Choosing moments to bound the energy of a C₁₁H₁₁ cation with one square in the Pariser–Parr–Pople model

The neutral parent is C₁₁H₁₁, with the SMILES [CH2]C(=C)C1=CC(=C)C1=C([CH2])[CH2]. Its 11 carbons, numbered in that order, have one π orbital each, and the 11 bonds are 1–2–3, 4–5–6–7, 8–9–10, 2–4, 4–8, 6–8 and 9–11. The Hamiltonian is H = −t Σ hᵢⱼ + U Σ nᵢ↑nᵢ↓ + Σ Vᵢⱼ(nᵢ − 1)(nⱼ − 1), where hᵢⱼ = Σσ (c†ᵢσ cⱼσ + h.c.) hops along a bond. Here t = 2.4 eV and U = 11.26 eV. The geometry is idealized as flat, with bonds of 1.4 Å, regular rings, radial bonds from the rings and 120° angles in the chains; 1–2–4–5 and 4–8–9–10 are trans. The last sum has each pair of atoms once. At r Å apart, Vᵢⱼ is Ohno's form U/√(1 + (Ur/14.4)²) rounded to 0.01 eV, which at the shortest distances gives 7.59 eV at 1.40 Å, 6.11 eV at 1.98 Å and 5.25 eV at 2.425 Å.

E₀ is the lowest energy of this finite lattice model with 10 π electrons. Which of 11 families of constraints raise a lower bound on it most cheaply?

Bounds are rounded outwards (lower ones down, upper ones up), and in the table of candidates, shares between 1.5% and 2% are rounded down. Unless stated otherwise, gaps and percentages come from the printed numbers.

The Hückel levels are ±5.8522587, ±3.9785020, ±3.3941125, ±1.3276256 and 0 (three times) eV, so 10 free electrons leave an open shell, with two in the three orbitals at 0 eV, at a total of −29.10 eV. With the interaction, the best determinant found, with Sᶻ = 1, gives E₀ ≤ −21.644 eV, and a Lanczos vector of spin 1 over 213,444 determinants gives E₀ ≤ −22.801 eV. Their difference, 1.157 eV, serves as the correlation energy.

A ground state makes the matrix ⟨A†B⟩ positive semidefinite for A, B in any list of operators, and has ⟨A†(Σnᵢ − 10)⟩ = 0, so the least ⟨H⟩ under these conditions is a lower bound. The first list has 1, cᵢσ, nᵢ, nᵢ↑nᵢ↓, cᵢ↑cᵢ↓, the spins Sᵢ and their adjoints. Averaging over spin rotations leaves 407 unknown moments, and the bound is −30.531 eV. No state has the optimal moments found. They make atom 7 empty, single and double with probabilities p₀ = 0.0004, p₁ = 0.9996 and p₂ = 0.0000, for which Cauchy–Schwarz limits |⟨h₆₇⟩| to √(8p₁)(√p₀ + √p₂) = 0.06, yet they have 1.68.

At atom 2 the equations of motion are
  [c₂↑, H] = −2.4c₁↑ − 2.4c₃↑ − 2.4c₄↑ + 11.26n₂↓c₂↑ + φc₂↑,
  [n₂↓c₂↑, H] = 11.26n₂↓c₂↑ + φn₂↓c₂↑ − 2.4(n₂↓c₁↑ − S⁻₂c₁↓ + c†₁↓c₂↑c₂↓) − 2.4(n₂↓c₃↑ − S⁻₂c₃↓ + c†₃↓c₂↑c₂↓) − 2.4(n₂↓c₄↑ − S⁻₂c₄↓ + c†₄↓c₂↑c₂↓),
where φ = 7.59(n₁ − 1) + 7.59(n₃ − 1) + 7.59(n₄ − 1) + 4.99(n₅ − 1) + … is the potential of the other atoms.
They suggest some of these 11 candidates, each taken together with adjoints, spin-rotated images and i ↔ j:
- Hubbard operators: nᵢ↓cᵢ↑ on the 11 atoms
- hops: Σσ c†ᵢσ cⱼσ on the 11 bonds
- singlet pairs: cᵢ↑cⱼ↓ − cᵢ↓cⱼ↑ on the 11 bonds
- spin-dressed electrons: Sᶻᵢcⱼ↑ + S⁻ᵢcⱼ↓ on the 11 bonds
- charge-dressed electrons: nᵢcⱼ↑ on the 11 bonds
- pair-dressed holes: c†ⱼ↓cᵢ↑cᵢ↓ on the 11 bonds
- spin twists: Sᵢ×Sⱼ on the 11 bonds
- assisted hops: Σσ (nᵢ,−σ − ½)c†ᵢσ cⱼσ on the 11 bonds
- distant spin dressings: Sᶻᵢcₖ↑ + S⁻ᵢcₖ↓ on the 14 pairs i, k two bonds apart
- two-site density matrices: ρ ⪰ 0 on the 11 bonds
- three-site density matrices: ρ ⪰ 0 on the 16 connected triples

Each round tries every candidate left. The table gives the share of the remaining gap that it closes, and in brackets the moments that it adds. Of those that close at least 2% and a third of the round's largest share, the best per added moment is kept. A row ends when its family is kept. We stop after six rounds. Figures for sets whose bounds aren't printed use unrounded values.

candidate | round 1 | round 2 | round 3 | round 4 | round 5 | round 6
Hubbard operators | 32% (165) | 30% (132)
hops | 27% (330) | 21% (308) | 20% (308)
singlet pairs | 13% (176) | 5% (154) | 0% (154) | 0% (154) | 0.2% (154) | 7% (138)
spin-dressed electrons | 0% (435) | 23% (402) | 16% (600) | 36% (600) | 28% (600)
charge-dressed electrons | 21% (433) | 12% (400) | 25% (598) | 20% (566) | 14% (566) | 22% (874)
pair-dressed holes | 23% (408) | 15% (386) | 1.5% (584) | 6% (568) | 7% (568) | 13% (876)
spin twists | 0% (55) | 4% (55) | 2% (55) | 14% (55)
assisted hops | 19% (915) | 13% (882) | 8% (868) | 8% (1212) | 7% (1212) | 12% (1148)
distant spin dressings | 0% (631) | 2% (631) | 10% (811) | 21% (811) | 15% (811) | 17% (1238)
two-site density matrices | 20% (33)
three-site density matrices | 43% (1163) | 28% (1130) | 25% (1088) | 36% (992) | 29% (976) | 31% (800)

round | added | moments | largest block | seconds for the kept set | E₀ ≥ | gap/correlation energy
1 | two-site density matrices | 440 | 22 | 0.3 | −28.977 | 534%
2 | Hubbard operators | 572 | 22 | 0.3 | −27.146 | 376%
3 | hops | 880 | 44 | 0.8 | −26.284 | 301%
4 | spin twists | 935 | 44 | 0.9 | −25.811 | 260%
5 | spin-dressed electrons | 1535 | 44 | 2.8 | −24.980 | 188%
6 | three-site density matrices | 2335 | 44 | 8.8 | −24.302 | 130%

The spin-dressed electrons work together with the two-site density matrices: they raise the bound by under 0.001 eV in round 1, but by 1.403 eV in round 2. Once the Hubbard operators are in, the gain from pair-dressed holes falls from 0.921 eV to 0.068 eV. Leaving one family out of the final set multiplies its gap by 1.00 (two-site density matrices), 1.14 (Hubbard operators), 1.87 (hops), 1.00 (spin twists), 1.43 (spin-dressed electrons) and 1.45 (three-site density matrices).

Here are some uncertified moments of the optima found, beside the trial state's. Spin correlations are left out where the energy needn't fix them yet.

moment | round 1 | round 2 | round 6 | trial state
⟨n₁⟩ | 0.826 | 0.859 | 0.876 | 0.962
⟨n₂⟩ | 1.015 | 0.972 | 1.010 | 1.041
⟨n₃⟩ | 0.811 | 0.838 | 0.845 | 0.931
⟨n₄⟩ | 1.016 | 1.018 | 1.008 | 1.026
⟨n₅⟩ | 0.823 | 0.824 | 0.800 | 0.675
⟨n₆⟩ | 1.054 | 1.056 | 1.057 | 1.138
⟨n₇⟩ | 0.882 | 0.828 | 0.836 | 0.826
⟨n₁↑n₁↓⟩ | 0.020 | 0.058 | 0.068 | 0.093
⟨n₂↑n₂↓⟩ | 0.105 | 0.206 | 0.220 | 0.226
⟨n₃↑n₃↓⟩ | 0.016 | 0.049 | 0.058 | 0.081
⟨n₄↑n₄↓⟩ | 0.071 | 0.214 | 0.220 | 0.221
⟨n₅↑n₅↓⟩ | 0.010 | 0.077 | 0.081 | 0.056
⟨n₆↑n₆↓⟩ | 0.146 | 0.233 | 0.237 | 0.274
⟨n₇↑n₇↓⟩ | 0.054 | 0.080 | 0.080 | 0.083
⟨h₁₂⟩ | 1.272 | 1.276 | 1.161 | 1.216
⟨h₂₃⟩ | 1.242 | 1.248 | 1.184 | 1.229
⟨h₂₄⟩ | 0.879 | 0.812 | 0.910 | 0.698
⟨h₄₅⟩ | 1.051 | 1.147 | 1.124 | 1.222
⟨h₄₈⟩ | 0.995 | 0.976 | 0.906 | 0.952
⟨h₅₆⟩ | 0.967 | 0.818 | 0.814 | 0.666
⟨h₆₇⟩ | 1.556 | 1.559 | 1.498 | 1.610
⟨S₁·S₂⟩ | – | – | −0.206 | −0.244
⟨S₂·S₃⟩ | – | – | −0.209 | −0.247
⟨S₂·S₄⟩ | – | – | −0.100 | −0.067
⟨S₄·S₅⟩ | – | – | −0.171 | −0.199
⟨S₄·S₈⟩ | – | – | −0.100 | −0.098
⟨S₅·S₆⟩ | – | – | −0.089 | −0.063

With the multipliers checked in interval arithmetic, the families kept give −24.302 ≤ E₀ ≤ −22.801 eV. For the plain Hubbard model on the same graph, in units of t, here is the bracket with the first list and Hubbard operators, and the share of it that one more family closes.

model | Hubbard, U = 1t | Hubbard, U = 2t | Hubbard, U = 4t
E₀ ≤ | −10.256 | −8.787 | −6.800
E₀ ≥ | −10.715 | −9.673 | −8.270
hops | 0% | 0% | 0%
singlet pairs | 0% | 0% | 0%
spin-dressed electrons | 57% | 54% | 50%
charge-dressed electrons | 12% | 10% | 12%
pair-dressed holes | 8% | 6% | 4%
spin twists | 0% | 0% | 0%
assisted hops | 0.2% | 0.2% | 2%
distant spin dressings | 61% | 51% | 40%
two-site density matrices | 6% | 3% | 6%
three-site density matrices | 50% | 42% | 40%